Borromean windows of AABC and its parts, in hollow wells

Particles move in the three-dimensional continuum at zero total momentum, with H = Σkᵢpᵢ² + gΣxᵢⱼ v(rᵢⱼ), p = −i∇ and v(r) = −r exp(−r). Here k = ħ²/2m is 1 for A, 1/4 for B and 1/10 for C, and x is 0 for AA, 1 for AB, 0.75 for AC and 0.28 for BC. Like particles are bosons. For AAB, AAC, ABC and AABC, numbered as written, bound the critical g above which H has negative spectrum. Which can be bound while none of their parts is?

Bounds are rounded outwards (lower ones down, upper ones up), which can only narrow a proved window. The table's ratios come from the printed bounds, and are also rounded outwards.

Counting nodes at zero energy shows that p² + gv first binds at g₀ ∈ [0.67668, 0.67669]. So a pair binds at g₀(kᵢ + kⱼ)/x, which is in [0.8458, 0.8459] for AB, [0.9924, 0.9925] for AC and [0.8458, 0.8459] for BC.
If the kinetic energy T is at least Σaᵢⱼpᵢⱼ², with each pᵢⱼ conjugate to rᵢⱼ, then H ≥ 0 for g ≤ g₀ min(a/x). The naive shares (kᵢ + kⱼ)/(number of bodies − 1) drop each pair's overall motion, and Hall and Post's (kᵢ + kⱼ)(mᵢ + mⱼ)/Σm do not. Better still, take a simplex with squared edges Dᵢⱼ, put (Dⱼₗ − Dᵢₗ)/2Dᵢⱼ of each spectator's pₗ into pᵢⱼ, match T whenever pᵢ = −pⱼ and the rest vanish, and tune D until a is nearly proportional to x. Shares and their equations are exact rationals, used unrounded, and decimals of a/x are rounded down. In the other direction, a trial state has negative energy above g = ⟨T⟩/⟨−Σxv⟩.

AAB. For AB, the naive a/x = 5/8 gives 0.4229, and Hall and Post's 25/24 gives 0.7048. Edges D₁₂ = 61 and D₁₃ = 34 give p₁₂ = (p₁ − p₂)/2 and p₁₃ = (p₁ − p₃)/2 − (27/68)p₂. Matching needs
a₁₂ + (3721/2312) a₁₃ = 2
(1/4) a₁₂ + (4673/4624) a₁₃ = 5/4
so T = (29/1875) p₁₂² + (2312/1875) (p₁₃² + p₂₃²). Now a/x ≥ 1.233, and nothing binds up to 0.8343. A Gaussian with ⟨r²⟩ ≈ (58.4, 32.5) has ⟨T⟩ ≤ 0.1716 and ⟨Σxv⟩ ≤ −0.1390, so its energy is negative from g = 1.2346.

AAC. For AC, the naive a/x = 11/15 gives 0.4962, and Hall and Post's 1.344 gives 0.9094. Edges D₁₂ = 61 and D₁₃ = 32 give p₁₂ = (p₁ − p₂)/2 and p₁₃ = (p₁ − p₃)/2 − (29/64)p₂. Matching needs
a₁₂ + 1.8169 a₁₃ ≈ 2
(1/4) a₁₂ + 1.0022 a₁₃ ≈ 1.1
so T ≈ 0.01060 p₁₂² + 1.095 (p₁₃² + p₂₃²). Now a/x ≥ 1.459, and nothing binds up to 0.9872. A Gaussian with ⟨r²⟩ ≈ (62.0, 32.5) has ⟨T⟩ ≤ 0.1522 and ⟨Σxv⟩ ≤ −0.1042, so its energy is negative from g = 1.4607.

ABC. For AB, AC and BC, the naive a/x = (5/8, 11/15, 5/8) gives 0.4229, and Hall and Post's (5/12, 1.075, 7/6) gives only 0.2819. Edges D₁₂ = 48, D₁₃ = 46 and D₂₃ = 26 give p₁₂ = (p₁ − p₂)/2 − (5/24)p₃, p₁₃ = (p₁ − p₃)/2 − (11/46)p₂ and p₂₃ = (p₂ − p₃)/2 − (1/26)p₁. Matching needs
a₁₂ + 0.5463 a₁₃ + 0.2899 a₂₃ ≈ 1.25
0.5017 a₁₂ + a₁₃ + 0.2130 a₂₃ ≈ 1.1
0.0851 a₁₂ + 0.0681 a₁₃ + a₂₃ ≈ 0.35
so T ≈ 0.8377 p₁₂² + 0.6294 p₁₃² + 0.2359 p₂₃². Now a/x ≥ (0.8377, 0.8392, 0.8424), and nothing binds up to 0.5668. A Gaussian with ⟨r²⟩ ≈ (36.5, 35.4, 22.1) has ⟨T⟩ ≤ 0.1159 and ⟨Σxv⟩ ≤ −0.1374, so its energy is negative from g = 0.8436.

AABC. For AB, AC and BC, the naive a/x = (5/12, 22/45, 5/12) gives 0.2819, and Hall and Post's (0.3906, 1.008, 35/32) gives only 0.2643. Edges D₁₂ = 174, D₁₃ = 104, D₁₄ = 99 and D₃₄ = 44 give p₁₂ = (p₁ − p₂)/2, p₁₃ = (p₁ − p₃)/2 − (35/104)p₂ − (55/208)p₄, p₁₄ = (p₁ − p₄)/2 − (25/66)p₂ − (10/33)p₃ and p₃₄ = (p₃ − p₄)/2 − (5/88)(p₁ + p₂). Matching needs
a₁₂ + 1.3996 a₁₃ + 1.5445 a₁₄ ≈ 2
(1/4) a₁₂ + 1.0267 a₁₃ + 0.6506 a₁₄ + 0.3100 a₃₄ ≈ 1.25
(1/4) a₁₂ + 0.5895 a₁₃ + 1.0147 a₁₄ + 0.1964 a₃₄ ≈ 1.1
0.1110 a₁₃ + 0.0776 a₁₄ + a₃₄ ≈ 0.35
so T ≈ 0.0002298 p₁₂² + 0.7778 (p₁₃² + p₂₃²) + 0.5899 (p₁₄² + p₂₄²) + 0.2179 p₃₄². Now a/x ≥ (0.7777, 0.7865, 0.7781), and nothing binds up to 0.5262. A Gaussian with ⟨r²⟩ ≈ (60.2, 36.5, 35.0, 17.8) has ⟨T⟩ ≤ 0.1997 and ⟨Σxv⟩ ≤ −0.2536, so its energy is negative from g = 0.7875.

Sums of correlated Gaussians (their number and time in brackets) give upper bounds. A cluster also has negative spectrum once any part of it does, which gives the better upper bound 0.8459 for AAB (from AB) and 0.9925 for AAC (from AC). The last column is the critical g relative to the g at which one of the cluster's pairs first binds, so it is at most 1.
cluster | critical g ≥ | ≤, small basis | ≤, large basis | ratio
AAB | 0.8343 | 0.8477 (8, 0.1 s) | 0.8463 (32, 0.8 s) | [0.986, 1.000]
AAC | 0.9872 | 0.9943 (8, 0.1 s) | 0.9930 (32, 1.2 s) | [0.994, 1.000]
ABC | 0.5668 | 0.6858 (8, 0.09 s) | 0.6787 (32, 0.7 s) | [0.670, 0.803]
AABC | 0.5262 | 0.6452 (10, 0.3 s) | 0.6401 (48, 5.7 s) | [0.622, 0.757]
For AAB no window below the pair's 0.8458 is proved. For AAC no window below the pair's 0.9924 is proved. ABC is bound with no bound part for 0.6787 < g ≤ 0.8458. AABC has negative spectrum before any pair does, but ABC is only excluded up to 0.5668, so which of them binds first is undecided.